Bosons with density-assisted hopping on the chain of fused hexagons at filling 1

Each site of the infinite chain of fused hexagons (two legs ABAB…, with rungs between the A sites) holds any number of bosons, n = b†b. An A site (1/2 of all) has 2 leg bonds and 1 rung bond, and a B site has 2 leg bonds.
H = −Σ_leg K_ij − 2 Σ_rung K_ij + Σ u_i, with K_ij = b_i†b_j + ¼b_i†(n_i + n_j)b_j + h.c. and u = 8n(n − 1).
Bound e, the lowest energy per site at mean density ⟨n⟩ = 1.

Bounds and percentage ranges are rounded outwards (lower ends down, upper ends up). Gaps and other percentages come from the printed numbers.

Anderson's bound writes H as a sum of overlapping cluster Hamiltonians h, each at least its lowest level. A chemical potential handles the density: replacing u by v = u − 6n shifts e by −6. Each h conserves N = Σ n, so small N can be diagonalized (levels at or near the minimum are rounded down, to certified floors). For the tail of large N, h is bounded by a sum of one-site floors, since K_ij ≤ κ_i + κ_j with κ = ¾n + ½n².
A leg bond, from A to B, has h = −K₁₂ + ¼v₁ + ½v₂. On |0, 2⟩, |1, 1⟩, |2, 0⟩ it is [2, −(5/4)√2, 0; −(5/4)√2, −9/2, −(5/4)√2; 0, −(5/4)√2, 1]. For N = 0…3 the lowest levels are 0, −3.5, −5.4094, −4.498. For whole n the floor is 1.5n² − 4.25n ≥ 3n − 8.5 on A and 3.5n² − 7.75n ≥ 3n − 7.5 on B, so h ≥ 3N − 16, which is at least −4 from N = 4 on.
A rung bond has h = −2K₁₂ + ½(v₁ + v₂). On |1, 1⟩, |2, 0⟩ (symmetrized) it is [−6, −5; −5, 2]. For N = 0…4 the lowest levels are 0, −5, −8.4032, −8.166, −5.188. For whole n the floor is 3n² − 8.5n ≥ 5n − 15 on each end, so h ≥ 5N − 30, which is at least −5 from N = 5 on.
So e ≥ 6 − 5.4094 + 1/4 × (−8.4032) ≥ −1.511.

For the star of bonds around an A site, let h be 0.93u − 4.76n at the centre, plus the mean of u − 4.03n − 2K over its 2 leg neighbours, plus 0.07u + 0.73n − K for its rung neighbour. For N = 0…6 the lowest levels are 0, −5.495, −8.201, −10.1421, −10.139, −9.487, −8.234, and none is below −6.378 from there to N = 18. For whole n the floor is 5.94n² − 14.45n ≥ 1.4n − 9.91 on the centre, 3.5n² − 6.765n ≥ 1.4n − 4.665 on each of 2 tips and 0.06n² − 0.58n ≥ 1.4n − 16.32 on one tip, so h ≥ 1.4N − 35.56, which is at least −8.96 from N = 19 on. The stars add up to H with u replaced by u − 4.03n, so e ≥ 4.03 + 1/2 × (−10.1421) ≥ −1.042.

Trial states bound e from above. The best Gutzwiller product of one-site states that was found has probabilities P(0), P(1), … ≈ 0.114, 0.756, 0.125, 0.005, <0.001, … with |⟨b⟩| = 0.77 on A, and 0.078, 0.865, 0.056, 0.001, <0.001, … with |⟨b⟩| = 0.58 on B. From its unrounded amplitudes, on-site energy 1.5783 and hopping −1.9728 give e ≤ −0.394. Products of clusters of 2 and 1 sites, holding all the rung bonds, give −0.512. A pair gas starts from n = 1 everywhere, with energy 0. Exciting a bond to (|2, 0⟩ + |0, 2⟩)/√2 costs Δ = 16, with matrix element τ = 5/2 and 5 on leg and rung bonds. Let ψ be the square root of a distribution that excites disjoint bonds with weight y² each, y = 0.14 and 0.27. As ψ ≥ 0 and no off-diagonal element of H is positive, other hops can be dropped, and a bond that is excited with probability w adds at most w(Δ − 2τ/y). The monomer–dimer recursion gives w ≥ 0.01736 and 0.06331. With 1 and 1/4 bonds per site that adds at most −0.675, so e ≤ −0.675. Matrix-product states of bond dimension 2, 4, 8 and 12 give −0.582, −0.727, −0.805 and −0.817.

In the table, a cluster's bonds first have equal weights within a class, each with its share of its ends. Then each u, n and bond gets its own weight. The chemical potential is optimized for every entry. Sectors up to the listed N (lower for a row's smaller clusters) are certified one by one, on symmetric states, which hold the lowest level by Perron–Frobenius. A double star is a bond and every bond that touches it. Gaps from the reweighted bounds to −0.817 are relative to T = 1.75, the size of the hopping energy in the matrix-product state.
clusters | sites | N ≤ | states in the largest sector | e ≥ (equal) | e ≥ (reweighted) | gap | seconds
bonds | 2, 2 | 24 | 25 | −1.509 | −1.483 | 38% | 0.2
stars | 4, 3 | 16 | 525 | −1.118 | −1.040 | 13% | 1
double stars | 5, 6 | 31 | 54264 | −1.005 | −0.939 | 7.0% | 70
hexagons | 6 | 15 | 3936 | −0.948 | −0.948 | 7.5% | 0.7

Once averaged over the lattice's symmetries, a state has the same ⟨n⟩, ⟨u⟩ and ⟨K⟩ throughout each class, and reweighting exploits that. The optimum of the equally weighted double stars has these uncertified averages:
part | averages | its best share of the class's u or K
α: 1 B site of degree 2 | ⟨n⟩ = 0.97, ⟨u⟩ = 0.60 | 0.63
β: 1 A site of degree 3 | ⟨n⟩ = 1.01, ⟨u⟩ = 1.65 | 0.32
γ: 1 B site of degree 1 | ⟨n⟩ = 0.98, ⟨u⟩ = 0.52 | 0.10
δ: 1 A site of degree 1 | ⟨n⟩ = 1.02, ⟨u⟩ = 1.45 | 0.06
ε: 1 A site of degree 1 | ⟨n⟩ = 1.02, ⟨u⟩ = 0.79 | 0.03
1 leg bond α–β | ⟨K⟩ = 1.04 | 0.31
1 leg bond β–γ | ⟨K⟩ = 1.27 | 0.12
1 rung bond β–δ | ⟨K⟩ = 1.77 | 0.37
1 leg bond α–ε | ⟨K⟩ = 1.26 | 0.18
ζ: 2 A sites of degree 3 | ⟨n⟩ = 1.02, ⟨u⟩ = 1.66 | 0.59
η: 4 B sites of degree 1 | ⟨n⟩ = 0.99, ⟨u⟩ = 0.54 | 0.27
4 leg bonds ζ–η | ⟨K⟩ = 1.26 | 0.39
1 rung bond ζ–ζ | ⟨K⟩ = 1.58 | 0.63
After reweighting, ⟨u⟩ = 0.65 on B sites, ⟨u⟩ = 1.31 to 1.58 on A sites, ⟨K⟩ = 1.20 to 1.22 on leg bonds and ⟨K⟩ = 1.67 on rung bonds. Leaving the weights of n, of u or of the bonds unoptimized gives −0.971, −0.991 or −0.971. With all weights free, also making equivalent sites agree on every P(n) up to n = 4 gives −0.937. Thus −0.937 ≤ e ≤ −0.817, and the Gutzwiller bound is too high by 24% to 32% of T.

With the hopping scaled by s, using reweighted hexagons:
s | e ≥ | Gutzwiller e ≤ | its largest |⟨b⟩|
1/4 | −0.058 | 0.000 | 0
1/2 | −0.229 | 0.000 | 0
3/4 | −0.522 | −0.037 | 0.50
5/4 | −1.519 | −0.982 | 0.87
As e is concave in s, the true hopping energy at s = 1 is at least (−1.519 + 0.817)/0.25 = −2.808 and at most (−0.817 + 0.522)/0.25 = −1.18.